Three-photon Rabi model with a Kerr term: lowest level of a sector

A doublet (σz = ±1, σ₊ = σ₋† = |↑⟩⟨↓|) couples to an untruncated oscillator a. In units of a's quantum,
H = a†a + 0.1σz + 0.5a†²a² + 0.15(a³ + a†³)(σ₊ + σ₋).
Enclose the lowest energy E among the states that H connects to |0,↓⟩ (no quanta).

Bounds and percentage ranges are rounded outwards (lower ends down, upper ends up). Gaps, misses and percentage errors come from the printed numbers.

a³σ₊ annihilates |0,↓⟩, and a†³σ₊ and a†³σ₋ alternately generate |0,↓⟩, |3,↑⟩, |6,↓⟩, |9,↑⟩, |12,↓⟩, …. In this chain d(n) = ⟨n|H|n⟩ and β(n) = ⟨n−1|H|n⟩², counting sites from 0.
|6j,↓⟩: d(2j) = 6j − 0.1 + 0.5(6j)(6j−1) = 18j² + 3j − 0.1, β(2j) = 0.0225(6j)(6j−1)(6j−2).
|6j+3,↑⟩: d(2j+1) = (6j+3) + 0.1 + 0.5(6j+3)(6j+2) = 18j² + 21j + 6.1, β(2j+1) = 0.0225(6j+3)(6j+2)(6j+1).
Thus d = −0.1, 6.1, 20.9, 45.1, 77.9, 120.1, 170.9, 231.1, … and β = 0, 0.135, 2.7, 11.34, 29.7, 61.425, 110.16, 179.55, ….

For any weight q > 0, a link can lower the energy by at most qψ(n)² + (β/q)ψ(n−1)², by a completed square. So H ≥ diag R, with R(n) = d(n) − q(n) − β(n+1)/q(n+1) and q(0) = 0. The weights q(2j) = 0.5(6j)(6j−1) and q(2j+1) = 0.5(6j+3)(6j+2) give
R(2j) = 18j² + 3j − 0.1 − 0.5(6j)(6j−1) − 0.045(6j+1) = 5.73j − 0.145,
R(2j+1) = 18j² + 21j + 6.1 − 0.5(6j+3)(6j+2) − 0.045(6j+4) = 5.73j + 2.92.
So R = −0.145, 2.92, 5.585, 8.65, 11.315, … and E ≥ R(0) = −0.145.

Now keep sites 0 to 3 exact. Beyond site 3, R(n) ≥ R(4) = 11.315 ≥ x = −0.1223, so there the pivots of H − x, eliminated inwards by p(n) = d(n) − x − β(n+1)/p(n+1), are at least q(n). From q(4) = 66, rounding down:
p(3): 45.2223 − 29.7/66 → 44.7723
p(2): 21.0223 − 11.34/44.7723 → 20.769
p(1): 6.2223 − 2.7/20.769 → 6.0922
p(0): 0.0223 − 0.135/6.0922 → 0.0001
All are positive, so E ≥ −0.1223. The state ψ = (200, −12, 1) has Σψ² = 40145 and Σdψ² = −4000 + 878.4 + 20.9 = −3100.7, and the links subtract 2(2400√0.135 + 12√2.7) ≥ 1803, so ⟨H⟩ ≤ (−3100.7 − 1803)/40145 ≤ −0.1221.

The coupling lowers the level by S = d(0) − E ≈ 0.0222. Each row is a separate certificate, whose pivots keep more digits than the worked ones.
last site kept | lower (pivots) | upper (chain cut there) | gap/S | time
1 | −0.12235 | −0.12169 | 0.030 | 4 ms
2 | −0.1221611 | −0.1221539 | 3.2e-4 | 6 ms
3 | −0.122159638 | −0.122159580 | 2.6e-6 | 4 ms

The bound −0.145 misses by 103% of S, of which 49% is ⟨R⟩ − R(0) and 51% the dropped squares. Uncertified, ⟨a†a⟩ ≈ 0.0110 and ⟨σz⟩ ≈ −0.993.

Second-order perturbation theory about site 0 gives −0.1 − 0.135/6.2 ≈ −0.1217742, which is too high by 1.7% of S. Fourth order adds (0.135/6.2²)(0.135/6.2 − 2.7/21) ≈ −0.0003751, and the sum, −0.1221493, is too high by 0.046% to 0.047% of S. Without the odd links (rotating-wave approximation) the lowest level is the unpaired |0,↓⟩, at −0.1, which is too high by 100% of S.

With the couplings scaled by λ, new round weights, and the miss and S taken from each row's upper bound:
λ | bound from the least R | E | its miss/S
0.25 | −0.10563 | [−0.10137, −0.10136] | 314%
0.5 | −0.11125 | [−0.10547, −0.10546] | 106%
1.5 | −0.2125 | [−0.1511, −0.1510] | 121%
2 | −0.2800 | [−0.1939, −0.1938] | 92%
3 | −0.505 | [−0.337, −0.336] | 72%